Bounds on the magnetization curve of the spin-1 Heisenberg antiferromagnet on a modulated dice lattice, J = (1/3, 1)

Spins 1 sit on an infinite dice lattice with a periodic pattern of couplings. Its 2D cell has nine sites (A, B1, B2, C1 to C6), and C1(0,−1) is C1 shifted by (0,−1) cells. Each cell's 18 bonds form two symmetry classes:
class 1, J₁ = 1/3: A–C1(0,−1), A–C2, A–C3, A–C4(0,−1), A–C5, A–C6 (making six-arm stars)
class 2, J₂ = 1: B1–C1, B1–C2, B1–C3, B1–C4, B1–C5(1,0), B1–C6(1,0), B2–C1(−1,0), B2–C2(−1,1), B2–C3, B2–C4, B2–C5, B2–C6(0,1) (making a connected net)
H = Σ J Sᵢ·Sⱼ − h Σ Sᶻᵢ counts each bond once, with ħ = 1. Bound the ground-state energy per site e at every h ≥ 0, and the field h* at which all spins become polarized.

Decimal bounds and ranges are rounded outwards (lower ends down, upper ends up). Gaps and the trial energy's size come from the rounded bounds.

Let c₁, c₂ be the mean of ⟨S·S⟩ over each class, and m that of ⟨Sᶻ⟩, which by site letter is m = (1/9)m(A) + (2/9)m(B) + (2/3)m(C). Then e = (2/9)c₁ + (4/3)c₂ − hm. A piece with total spin T has Tᶻ ≤ T, so any rising line under its levels, plotted against T, is an operator inequality in Tᶻ. Averaged over the piece's symmetry copies, it holds for these means in any state. S₁, S₂, … are a piece's spins as listed, and a sum of spins shares its letter with its quantum number.

The bond A–C1(0,−1) has levels −2, −1, 1 at T = 0, 1, 2, so c₁ ≥ max[−2, m(A) + m(C) − 2, 2m(A) + 2m(C) − 3].
The bond B1–C1 likewise gives c₂ ≥ max[−2, m(B) + m(C) − 2, 2m(B) + 2m(C) − 3].
(a) On the six-arm star {B1, C1, C2, C3, C4, C5(1,0), C6(1,0)}, K = S₂+…+S₇ and T = S₁+K give S₁·K = (1/2)T(T+1) − (1/2)K(K+1) − 1. Its lowest level for each T is −2, −3, −4, −5, −6, −7, −1, 6 at T = 0, 1, 2, 3, 4, 5, 6, 7, and Tᶻ averages to m(B) + 6m(C). So
  6c₂ ≥ max[−7, 6m(B) + 36m(C) − 37, 7m(B) + 42m(C) − 43].
(b) On the square {B1, B2, C3, C4} (opposite corners first), K = S₁+S₂, L = S₃+S₄ and T = K+L give K·L = (1/2)T(T+1) − (1/2)L(L+1) − (1/2)K(K+1). Its lowest level for each T is −6, −5, −3, 0, 4 at T = 0, 1, 2, 3, 4, and Tᶻ averages to 2m(B) + 2m(C). So
  4c₂ ≥ max[−6, 2m(B) + 2m(C) − 6, 4m(B) + 4m(C) − 7, 6m(B) + 6m(C) − 9, 8m(B) + 8m(C) − 12].
(c) The six-arm star {A, C2, C3, C5, C6, C1(0,−1), C4(0,−1)} has the levels of (a), and Tᶻ averages to m(A) + 6m(C). So
  6c₁ ≥ max[−7, 6m(A) + 36m(C) − 37, 7m(A) + 42m(C) − 43].

Minimizing e under these, with c₁ ≤ 1, c₂ ≤ 1, |m(A)| ≤ 1, |m(B)| ≤ 1 and |m(C)| ≤ 1, gives a broken line:
h | optimal c₁, c₂ | optimal m(A), m(B), m(C) | e ≥
0 to 2 | −7/6, −7/6 | 0, −1/4, 5/6 | −49/27 − (1/2)h
2 to 5/2 | −1, −7/6 | 1/6, −1/4, 5/6 | −16/9 − (14/27)h
5/2 to 4 | −1/2, −7/6 | 11/30, −3/10, 53/60 | −5/3 − (76/135)h
4 to 6 | 23/30, −7/6 | 1, −3/10, 53/60 | −187/135 − (19/30)h
6 to 23/3 | 23/30, −3/4 | 1, 7/60, 53/60 | −112/135 − (98/135)h
23/3 to 319/39 | 38/45, −1/6 | 1, 7/15, 83/90 | −14/405 − (112/135)h
319/39 to 86/9 | 6/7, 0 | 1, 4/7, 13/14 | 4/21 − (6/7)h
above 86/9 | 1, 1 | 1, 1, 1 | 14/9 − h
As e is concave in h, and its slope is at least −1, only the corners need proof, each by a positive combination of the inequalities. For example:
  h = 0: e = (4/3)c₂ + (2/9)c₁ ≥ −14/9 − 7/27 = −49/27
  h = 6: e = (2/9)(−m(A)) + (2/9)(c₁ − 2m(A) − 2m(C)) + (4/9)(c₂ − m(B) − 6m(C)) + (8/9)(c₂ − m(B) − m(C)) ≥ −2/9 − 2/3 − 74/27 − 14/9 = −140/27
  h = 86/9: e = (50/81)(−m(A)) + (2/9)(c₁ − 2m(A) − 2m(C)) + (92/135)(c₂ − 2m(B) − 2m(C)) + (44/405)(6c₂ − 7m(B) − 42m(C)) ≥ −50/81 − 2/3 − 92/45 − 1892/405 = −8

Trial states give upper bounds. In the cone state the spins have azimuth 0° at A, 0° at B1, 0° at B2, 180° at C1, 180° at C2, 180° at C3, 180° at C4, 180° at C5, 180° at C6 in every cell, and one polar angle θ. So e ≤ −(14/9) sin²θ + (14/9) cos²θ − h cos θ, which is least at cos θ = (9/56)h, up to 1.
State 1 has A, B1 and B2 down and the rest up: c₁ = −1, c₂ = −1 and m = 1/3, so e ≤ −14/9 − (1/3)h.
State 2 has B1 and B2 down and the rest up: c₁ = 1, c₂ = −1 and m = 5/9, so e ≤ −10/9 − (5/9)h.
State 3 has all spins up: c₁ = 1, c₂ = 1 and m = 1, so e ≤ 14/9 − h.

The pieces are added one at a time below. Gaps are relative to 1.555, the size of the trial energy at h = 0. The last column is what the inequalities allow once e is at most the trial energy, before that is rounded.
h | e ≥ from bonds | with (a) | with (b) | with (c) | e ≤ | gap | m over its saturated value
0 | −3.112 | −2.000 | −2.000 | −1.815 | −1.555 (state 1) | 17% | ≤ 0.60
2 | −3.778 | −2.926 | −2.849 | −2.815 | −2.222 (state 2) | 38% | 0.20 to 0.74
4 | −4.667 | −4.075 | −3.919 | −3.919 | −3.333 (state 2) | 38% | 0.37 to 0.84
6 | −5.778 | −5.408 | −5.186 | −5.186 | −4.448 (cone) | 47% | 0.43 to 1.00
8 | −7.334 | −6.815 | −6.672 | −6.672 | −6.444 (state 3) | 15% | 0.63 to 1.00

Above h = 86/9 the lower bound equals the polarized state's energy, so h* ≤ 86/9. The cone is lower than that state up to h = 56/9. Small tilts εu, with u = 1, 8, 8, −3, −3, −3, −3, −3, −3 on A, B1, B2, C1, C2, C3, C4, C5, C6, do better. As Σ(uᵢ − uⱼ)² is 96 and 1452 by class, they change a cell's energy by ε²/2 times hΣSᵢuᵢ² − ΣJSᵢSⱼ(uᵢ − uⱼ)² = 183h − 1484, which is negative for h < 1484/183. So 8.109 ≤ h* ≤ 9.556.